The anatomy of a DQG certificate for singlet Ga₂ at 3.6 Å, (6e, 8o)

The bond is stretched from 2.49 to 3.6 Å. H is the Coulomb Hamiltonian of 6 electrons in the 8 natural orbitals of a ¹Ag CASSCF/def2-SVP solution, with 28 inner orbitals (7 ag, 1 b₁g, 3 b₂g, 3 b₃g, 1 au, 7 b₁u, 3 b₂u, 3 b₃u) kept full. This finite model is defined by its integrals in double precision, and its lower bounds say nothing about the continuum.

Orbitals (D2h labels; main atomic weights):
1 (ag): σ; Ga 4s 83%, Ga 4p 16%
2 (b₁u): σ*; Ga 4s 94%
3 (ag): σ; Ga 4p 83%, Ga 4s 16%
4 (b₁u): σ*; Ga 4p 95%
5 (b₂u), 6 (b₃u): π; Ga 4p 89%, non-valence 11%
7 (b₂g), 8 (b₃g): π*; Ga 4p 93%

The determinant Φ with occupations |22200000⟩ lies at −3845.9402 hartree. E is H's lowest singlet eigenvalue, in millihartree (mEh) from there, and −E will be called the correlation energy. Which spin and symmetry blocks of the D, Q and G conditions carry the lower bound, and which squares hold its slack?

Energy bounds are rounded outwards (lower ones down, upper ones up). The gaps and percentages that follow come from the printed numbers, except the channels' shares in Φ and Ψ, which are rounded to add up to 100%.

⟨H⟩ is linear in the one- and two-electron density matrices (the moments), so its minimum under conditions that every state obeys is a lower bound, here certified in interval arithmetic. The minimizing moments are called the optimum. With annihilators a, occupations n = a†a and their total N, ⟨B†B⟩ ≥ 0 for any linear combination B of monomials aa (D), a†a† (Q) or a†a (G). For aaa (T1) or a†aa (T2), the three-electron terms cancel in ⟨B†B + BB†⟩ ≥ 0. T2′ is ⟨B†B + CC†⟩ ≥ 0, where C is of type a†aa and B adds single annihilators to it. The moments are spin-invariant, and obey the sum rules ⟨X(N − 6)⟩ = ⟨XS_z⟩ = 0 for X = 1 or a†a. So the 6 electrons form 6 singlet and 9 triplet pairs, and the 10 holes 15 and 30. The singlet operators are P(p,q) = (a_p↑a_q↓ + a_q↑a_p↓)/√2, P(p,p) = a_p↑a_p↓ and C(p,q) = (a†_p↑a_q↑ + a†_p↓a_q↓)/√2, and the triplets are represented by R(p,q) = a_p↑a_q↑ and M(p,q) = a†_p↑a_q↓. Each condition thus splits into a singlet and a triplet channel, which are matrices with a row for each operator.

Full CI (176 ¹Ag functions) gives a state Ψ with the leading weights |22200000⟩ 0.860, |22020000⟩ 0.044, |12120000⟩ 0.011, |21100110⟩ 0.010, |21101001⟩ 0.010, |11200110⟩ 0.0088 and occupations 1.944, 1.915, 1.848, 0.126, 0.042, 0.042, 0.041, 0.041. Ψ proves E ≤ −70.9562 and is numerically exact, so a lower bound's gap to that is its own slack. DQG gives E ≥ −76.30 in 0.09 s, a gap of 5.3438 mEh, or 7.5% of the correlation energy.

The multipliers found write H − L = Σ w B†B, with L the bound and w ≥ 0 in mEh, up to the sum rules and the spin average. So in Φ the squares add up to −L = 76.3 mEh. These are the largest, with the leading terms of each normalized B (all such details are uncertified).
block | terms of B that annihilate Φ | its other terms | w | ⟨B†B⟩ in Φ | product
Q singlet Ag | 0.69 P†(2,2) + 0.51 P†(1,1) − 0.35 P†(1,3) + … | 0.12 P†(4,4) + 0.10 P†(5,5) + 0.10 P†(6,6) + 0.10 P†(7,7) + 0.10 P†(8,8) | 343 | 0.055 | 18.9
Q singlet B₁u | 0.80 P†(1,2) − 0.53 P†(2,3) − 0.15 P†(3,4) + … | 0.14 P†(5,8) + 0.14 P†(6,7) | 347 | 0.041 | 14.2
G singlet B₁u | 0.37 C(1,2) + 0.37 C(7,6) + 0.37 C(8,5) + … | −0.10 C(4,3) − 0.04 C(4,1) | 812 | 0.011 | 8.93
D singlet Ag | 0.50 P(7,7) + 0.50 P(8,8) + 0.45 P(5,5) + … | 0.16 P(2,2) + 0.15 P(3,3) + 0.09 P(1,1) − 0.07 P(1,3) | 111 | 0.062 | 6.88
That is 64% of the sum.

In Ψ they add up to the gap, and the bound would be exact if every B annihilated Ψ. These are the largest there.
block | terms of B that annihilate Φ | its other terms | w | ⟨B†B⟩ in Ψ | product
Q singlet Ag | 0.69 P†(2,2) + 0.51 P†(1,1) − 0.35 P†(1,3) + … | 0.12 P†(4,4) + 0.10 P†(5,5) + 0.10 P†(6,6) + 0.10 P†(7,7) + 0.10 P†(8,8) | 343 | 0.0040 | 1.37
Q singlet B₁u | 0.80 P†(1,2) − 0.53 P†(2,3) − 0.15 P†(3,4) + … | 0.14 P†(5,8) + 0.14 P†(6,7) | 347 | 0.0021 | 0.729
G singlet Ag | 0.65 C(2,4) − 0.59 C(1,3) − 0.27 C(4,4) + … | 0.11 C(2,2) − 0.10 C(1,1) + 0.06 C(4,2) | 92.7 | 0.0064 | 0.593
G singlet B₁u | 0.37 C(1,2) + 0.37 C(7,6) + 0.37 C(8,5) + … | −0.10 C(4,3) − 0.04 C(4,1) | 812 | 0.00056 | 0.455
That is 59% of the sum.

Each channel's share of those two sums, over all its squares before rounding, and the bound without it:
channel | rows | in Φ | in Ψ | E ≥ without it | factor on the gap
D singlet | 36 | 18% | 10% | −88.54 | ×3.29
D triplet | 28 | < 1% | 3% | −76.65 | ×1.07
Q singlet | 36 | 45% | 43% | −87.98 | ×3.19
Q triplet | 28 | < 1% | 1% | −76.46 | ×1.03
G singlet | 64 | 32% | 34% | −575 | ×94.3
G triplet | 64 | 5% | 9% | −95.8 | ×4.65

Without the G singlet, the optimum violates G, for example on orbitals 1 [σ], 2 [σ*], 5 [π] and 8 [π*]. Take B₁ = a†₅↓a₈↓ and B₂ = a†₂↑a₁↑.
rounded mean of | Ψ | optimum
B₁†B₁ = (1−n₅↓)n₈↓ = n₈↓ − n₅↓n₈↓ | 0.020 | 0.153
B₂†B₂ = n₁↑(1−n₂↑) = n₁↑ − n₁↑n₂↑ | 0.041 | 0.060
B₁†B₂ = a†₈↓a₅↓a†₂↑a₁↑ = a†₂↑a†₈↓a₅↓a₁↑ | −0.007 | −0.272
In the last column the cross term's size exceeds the Cauchy–Schwarz limit √(0.153×0.060) = 0.096. For B = B₁ + B₂, ⟨B†B⟩ = 0.153 + 0.060 − 2×0.272 = −0.331, against 0.047 in Ψ.

Without the G triplet, the optimum violates G, for example on orbitals 1 [σ] and 2 [σ*]. Take B₁ = a†₁↑a₂↓ and B₂ = a†₂↑a₁↓.
rounded mean of | Ψ | optimum
B₁†B₁ = (1−n₁↑)n₂↓ = n₂↓ − n₁↑n₂↓ | 0.017 | −0.002
B₂†B₂ = n₁↓(1−n₂↑) = n₁↓ − n₁↓n₂↑ | 0.031 | −0.006
B₁†B₂ = a†₂↓a₁↑a†₂↑a₁↓ = −a†₂↑a†₂↓a₁↓a₁↑ | −0.012 | −0.027
The last column's −0.006 for B₂ is already impossible, and the cross term makes it worse. For B = B₁ + B₂, ⟨B†B⟩ = −0.002 − 0.006 − 2×0.027 = −0.062, against 0.024 in Ψ.

Without the D singlet, the optimum violates D, for example on orbitals 3 [σ], 4 [σ*] and 5 [π]. Take B₁ = a₃↓a₃↑, B₂ = a₄↓a₄↑ and B₃ = a₅↓a₅↑.
rounded mean of | Ψ | optimum
B₁†B₁ = n₃↑n₃↓ | 0.904 | 0.870
B₂†B₂ = n₄↑n₄↓ | 0.063 | 0.052
B₃†B₃ = n₅↑n₅↓ | 0.011 | 0.030
B₁†B₂ = a†₃↑a†₃↓a₄↓a₄↑ | −0.207 | −0.213
B₁†B₃ = a†₃↑a†₃↓a₅↓a₅↑ | −0.046 | −0.084
B₂†B₃ = a†₄↑a†₄↓a₅↓a₅↑ | 0.010 | −0.032
For B = B₁ + 2B₂ + 2B₃, the last column gives ⟨B†B⟩ = 0.870 + 4×0.052 + 4×0.030 − 4×0.213 − 4×0.084 − 8×0.032 = −0.246, against 0.268 in Ψ.

Without the Q singlet, the optimum violates Q, for example on orbitals 1 [σ], 2 [σ*], 3 [σ] and 4 [σ*]. Take B₁ = a†₃↑a†₄↓, B₂ = a†₂↓a†₃↑ and B₃ = a†₁↑a†₂↓.
rounded mean of | Ψ | optimum
B₁†B₁ = (1−n₃↑)(1−n₄↓) = 1 − n₃↑ − n₄↓ + n₃↑n₄↓ | 0.0224 | 0.0420
B₂†B₂ = (1−n₂↓)(1−n₃↑) = 1 − n₂↓ − n₃↑ + n₂↓n₃↑ | 0.0134 | 0.0364
B₃†B₃ = (1−n₁↑)(1−n₂↓) = 1 − n₁↑ − n₂↓ + n₁↑n₂↓ | 0.0108 | 0.0146
B₁†B₂ = (1 − n₃↑)a†₂↓a₄↓ | 0.0000 | 0.0188
B₁†B₃ = a₄↓a₃↑a†₁↑a†₂↓ = a†₁↑a†₂↓a₄↓a₃↑ | 0.0000 | 0.0262
B₂†B₃ = (1 − n₂↓)a†₁↑a₃↑ | 0.0098 | −0.0095
For B = B₁ − B₂ − B₃, the last column gives ⟨B†B⟩ = 0.0420 + 0.0364 + 0.0146 − 2×0.0188 − 2×0.0262 − 2×0.0095 = −0.0160, against 0.0662 in Ψ.

Without the D triplet, the optimum violates D, for example on orbitals 1, 3 [σ] and 4 [σ*]. Take B₁ = a₄↑a₁↑ and B₂ = a₄↑a₃↑.
rounded mean of | Ψ | optimum
B₁†B₁ = n₁↑n₄↑ | 0.053 | 0.047
B₂†B₂ = n₃↑n₄↑ | 0.009 | 0.000
B₁†B₂ = n₄↑a†₁↑a₃↑ | −0.020 | −0.016
In the last column B₂ has a mean square of about zero, which by Cauchy–Schwarz leaves no room for such a cross term. For B = B₁ + 2B₂, ⟨B†B⟩ = 0.047 + 4×0.000 − 4×0.016 = −0.017, against 0.009 in Ψ.

Dropping a single symmetry block of G gives these lower bounds, and factors on the gap.
symmetry | rows | singlet | triplet
Ag | 12 | −77.82 (×1.28) | −83.88 (×2.42)
B₁g | 4 | −76.57 (×1.05) | −76.30 (×1.00)
B₂g | 8 | −78.13 (×1.34) | −76.30 (×1.00)
B₃g | 8 | −78.13 (×1.34) | −76.30 (×1.00)
Au | 4 | −76.55 (×1.05) | −76.30 (×1.00)
B₁u | 12 | −564 (×92.3) | −85.42 (×2.71)
B₂u | 8 | −82.40 (×2.14) | −76.30 (×1.00)
B₃u | 8 | −82.40 (×2.14) | −76.30 (×1.00)

Adding three-index channels to DQG, one at a time:
added | rows | E ≥ | gap closed | seconds
T1 doublet | 168 | −74.74 | 29% | 0.2
T1 quartet | 56 | −76.25 | 0.9% | 0.2
T2′ doublet | 520 | −71.0026 | 99.1% | 0.7
T2′ quartet | 224 | −73.98 | 43% | 0.2
all four | 968 | −71.0020 | 99.1% | 0.8